Ranking 4 shapes of H₈⁷⁺

Shape I: Sites 1–8 are fixed in the xy plane at (0,2), (1,0), (1,1), (1,2), (2,0), (2,1), (2,2) and (3,2), in units of 0.9.
Shape II: Sites 1–8 are fixed in the xy plane at (0,0), (0,1), (0,2), (1,0), (1,1), (1,2), (2,0) and (2,2), in units of 0.9.
Shape III: Sites 1–8 are fixed in the xy plane at (0,0), (1,0), (2,0), (2,1), (3,1), (3,2), (4,2) and (5,2), in units of 0.9.
Shape IV: Sites 1–8 are fixed in the xy plane at (0,0), (0,1), (0,2), (1,2), (2,2), (3,0), (3,1) and (3,2), in units of 0.9.
Each site holds a proton. An electron in ℝ³ has H = −½Δ − Σ Zᵢ/rᵢ in atomic units, Zᵢ being the 8 charges and rᵢ its distances to them. How do I, II, III and IV rank by the ground energy E, and by E + U with the nuclear repulsion U?

Bounds are rounded outwards (lower ones down, upper ones up). Differences and the percentage come from the printed bounds.

First, each one's point group, its repulsion, and the upper bound from an atomic orbital exp(−Zᵢrᵢ) on the best site:
I (C₂v): U = 9/0.9 + 6/√1.62 + 4/1.8 + 6/√4.05 + 2/√6.48 + 1/2.7 is in [21.0737, 21.0738]. Site 3 feels the potential 3/0.9 + 3/1.27 + 1/2.01 ≈ 6.19, and gives E ≤ −5.19.
II (C₂v): U = 9/0.9 + 6/√1.62 + 5/1.8 + 6/√4.05 + 2/√6.48 is in [21.2589, 21.2590]. Site 5 feels the potential 3/0.9 + 4/1.27 ≈ 6.48, and gives E ≤ −5.36.
III (C₂h): U = 7/0.9 + 4/√1.62 + 2/1.8 + 5/√4.05 + 2/√6.48 + 2/√8.1 + 3/√10.53 + 2/√16.2 + 1/√23.49 is in [17.6322, 17.6323]. Site 4 feels the potential 2/0.9 + 2/1.27 + 2/2.01 + 1/2.85 ≈ 5.14, and gives E ≤ −4.60.
IV (C₂v): U = 7/0.9 + 2/√1.62 + 4/1.8 + 4/√4.05 + 2/√6.48 + 3/2.7 + 4/√8.1 + 2/√10.53 is in [17.4775, 17.4776]. Site 4 feels the potential 2/0.9 + 1/1.27 + 1/1.8 + 2/2.01 + 1/2.55 ≈ 4.95, and gives E ≤ −4.50.

By Lieb's monotonicity theorem, E can't fall if none of the 28 distances shrinks. No matching of equal nuclei does that for any two of I, II, III and IV.

Write E = −k²/2. Relative to −½Δ + k²/2, each k/rᵢ has the eigenvalue 1/n on the nth shell of Sturmians (hydrogen orbitals with exponent k) about its site. Raising these to 1/(N+1) past shell N can only strengthen the attraction, and dropping them only weaken it, so finite matrices enclose E (Birman–Schwinger). The table has these enclosures, and how many of the 6 pairs they order.
N | I | II | III | IV | by E | by E+U | time
2 | [−7.34, −4.49] | [−7.34, −4.51] | [−6.89, −3.59] | [−6.74, −3.41] | 0 | 0 | 0.1 s
4 | [−6.62, −6.28] | [−6.64, −6.34] | [−5.72, −4.92] | [−5.50, −4.85] | 4 | 4 | 0.1 s
6 | [−6.580, −6.538] | [−6.604, −6.565] | [−5.58, −5.40] | [−5.39, −5.28] | 5 | 5 | 0.3 s
8 | [−6.573, −6.558] | [−6.598, −6.583] | [−5.556, −5.513] | [−5.372, −5.340] | 6 | 5 | 0.6 s
12 | [−6.5691, −6.5644] | [−6.5938, −6.5892] | [−5.5479, −5.5391] | [−5.3656, −5.3581] | 6 | 6 | 5.7 s

With the best bounds above, the differences in E are I − II in [0.0201, 0.0294], III − I in [1.016, 1.030] and IV − III in [0.173, 0.190]. So II < I < III < IV. The widest enclosure is 0.72% of the least difference between II and IV, 1.2236. The differences in E + U are IV − III in [0.018, 0.036], I − IV in [2.385, 2.398] and II − I in [0.1557, 0.1652]. So III < IV < I < II. III beats IV although its nuclei repel more.